Hydrogen in a spherical cavity: hypervirial bounds

In atomic units, H = −½∇² − 1/r acts in the 3D continuum region r < 5, with ψ = 0 at r = 5. Use moments of the density to locate E, the lowest level with ℓ = 2, and its force on the wall at r = R = 5, meaning −∂E/∂R at fixed potential. Levels are counted within that sector.

Bounds, including intermediate ones, are rounded outwards (lower ones down, upper ones up), and the e at which the search starts is rounded down. Gaps come from the printed numbers.

With r = 5x and e = 50E, u = r × (radial function) obeys −u″ + Qu = eu, where Q = 6/x² − 10/x. Let ∫u² dx = 1 and w = u′(1)². For g(0) = 0, the commutator with g∂ + ∂g gives ⟨Dg⟩ = g(1)w, where Dg = ½g‴ + 2(e − Q)g′ − Q′g. So
  g = x: w = 2e + 10⟨1/x⟩
  g = x²: w = 4e⟨x⟩ − 12⟨1/x⟩ + 30
  g = x³: w = 6e⟨x²⟩ − 21 + 50⟨x⟩
  g = x⁴: w = 8e⟨x³⟩ − 24⟨x⟩ + 70⟨x²⟩
  g = x⁵: w = 10e⟨x⁴⟩ − 18⟨x²⟩ + 90⟨x³⟩
  g = x⁶: w = 12e⟨x⁵⟩ + 110⟨x⁴⟩
  g = x⁷: w = 14e⟨x⁶⟩ + 33⟨x⁴⟩ + 130⟨x⁵⟩
  g = x⁸: w = 16e⟨x⁷⟩ + 84⟨x⁵⟩ + 150⟨x⁶⟩
If Dg > 0 inside and g(1) ≤ 0, the two sides have opposite signs, so no level has that e. Dg is linear in e, so checking two energies excludes all between. The windows below are placed knowing the levels, from local-energy bounds.

Removing the wall at r = 5 lowers every level, to the Coulomb level n = 2 + 1 = 3, so E ≥ −1²/(2·3²) ≥ −0.05556. The search therefore starts at e = −3.

g = x − 2x² + x³ has g(1) = 0 and
  x·Dg = e(2x − 8x² + 6x³) + 34 − 81x + 50x².
At e = −3 that is 34 − 87x + 74x² − 18x³, whose coefficients of x^j(1 − x)^(3 − j) are 34, 15, 2, 3.
At e = 2 that is 34 − 77x + 34x² + 12x³, which stays above 0.3 on 0 < x < 1, coming closest near x = 0.80.
This excludes −3 ≤ e ≤ 2.

g = x − 4x³ + 3x⁴ has g(1) = 0 and
  x·Dg = e(2x − 24x³ + 24x⁴) + 10 + 84x − 272x² + 210x³.
At e = 2 that is 10 + 88x − 272x² + 162x³ + 48x⁴, which stays above 5.2 on 0 < x < 1, coming closest near x = 0.67.
At e = 6 that is 10 + 96x − 272x² + 66x³ + 144x⁴, which stays above 1 on 0 < x < 1, coming closest near x = 0.68.
This excludes 2 ≤ e ≤ 6.

g = 2x − 12x² + 56x³ − 117x⁴ + 102x⁵ − 31x⁶ has g(1) = 0 and
  x·Dg = e(4x − 48x² + 336x³ − 936x⁴ + 1020x⁵ − 372x⁶) + 164 − 1536x + 5608x² − 10026x³ + 9180x⁴ − 3410x⁵.
At e = 6 that is 164 − 1512x + 5320x² − 8010x³ + 3564x⁴ + 2710x⁵ − 2232x⁶, which stays above 3.9 on 0 < x < 1, coming closest near x = 1.
At e = 11 that is 164 − 1492x + 5080x² − 6330x³ − 1116x⁴ + 7810x⁵ − 4092x⁶, which stays above 0.34 on 0 < x < 1, coming closest near x = 0.67.
This excludes 6 ≤ e ≤ 11.

g = x − 16x² + 139x³ − 635x⁴ + 1488x⁵ − 1816x⁶ + 1102x⁷ − 263x⁸ has g(1) = 0 and
  x·Dg = e(2x − 64x² + 834x³ − 5080x⁴ + 14880x⁵ − 21792x⁶ + 15428x⁷ − 4208x⁸) + 202 − 3399x + 22190x² − 71234x³ + 133920x⁴ − 163394x⁵ + 121168x⁶ − 39450x⁷.
At e = 28 that is 202 − 3343x + 20398x² − 47882x³ − 8320x⁴ + 253246x⁵ − 489008x⁶ + 392534x⁷ − 117824x⁸, which stays above 0.68 on 0 < x < 1, coming closest near x = 0.74.
At e = 37 that is 202 − 3325x + 19822x² − 40376x³ − 54040x⁴ + 387166x⁵ − 685136x⁶ + 531386x⁷ − 155696x⁸, which stays above 1.1 on 0 < x < 1, coming closest near x = 0.81.
This excludes 28 ≤ e ≤ 37.

Local-energy bounds show that the lowest level is the only one between e = 11 and 28, with the next Δ ≈ 45.5 higher. For each degree of g, linear programs extend chains of excluded windows inwards from those two values until the steps become small, each aimed part of the way to the known level and checked exactly. On what is left, any g with g(1) = 1 puts w between the extremes of Dg.
degree | new windows | e ≥ | e ≤ | gap/Δ | w ≥ | w ≤ | seconds
4 | 0 | 11 | 28 | 0.37 | 38 | 75 | 0.06
6 | 1 | 12 | 28 | 0.35 | 42 | 75 | 0.1
8 | 9 | 15.8 | 17.3 | 0.033 | 48.8 | 52.0 | 0.3
10 | 12 | 16.40 | 16.51 | 0.0024 | 50.05 | 50.27 | 0.4
12 | 13 | 16.4534 | 16.4584 | 1.1e-4 | 50.150 | 50.162 | 0.6
14 | 18 | 16.45576 | 16.45595 | 4.2e-6 | 50.15566 | 50.15608 | 1
The best of these give 0.3291152 ≤ E ≤ 0.3291190, and the force w/(2R³) = w/250 lies between 0.2006226 and 0.2006244.

The eigenfunction has e ≈ 16.46, ⟨1/x⟩ ≈ 1.724, ⟨x⟩ ≈ 0.6206 and ⟨x²⟩ ≈ 0.4064 (uncertified), so the first relation reads w ≈ 32.92 + 17.24 ≈ 50.2.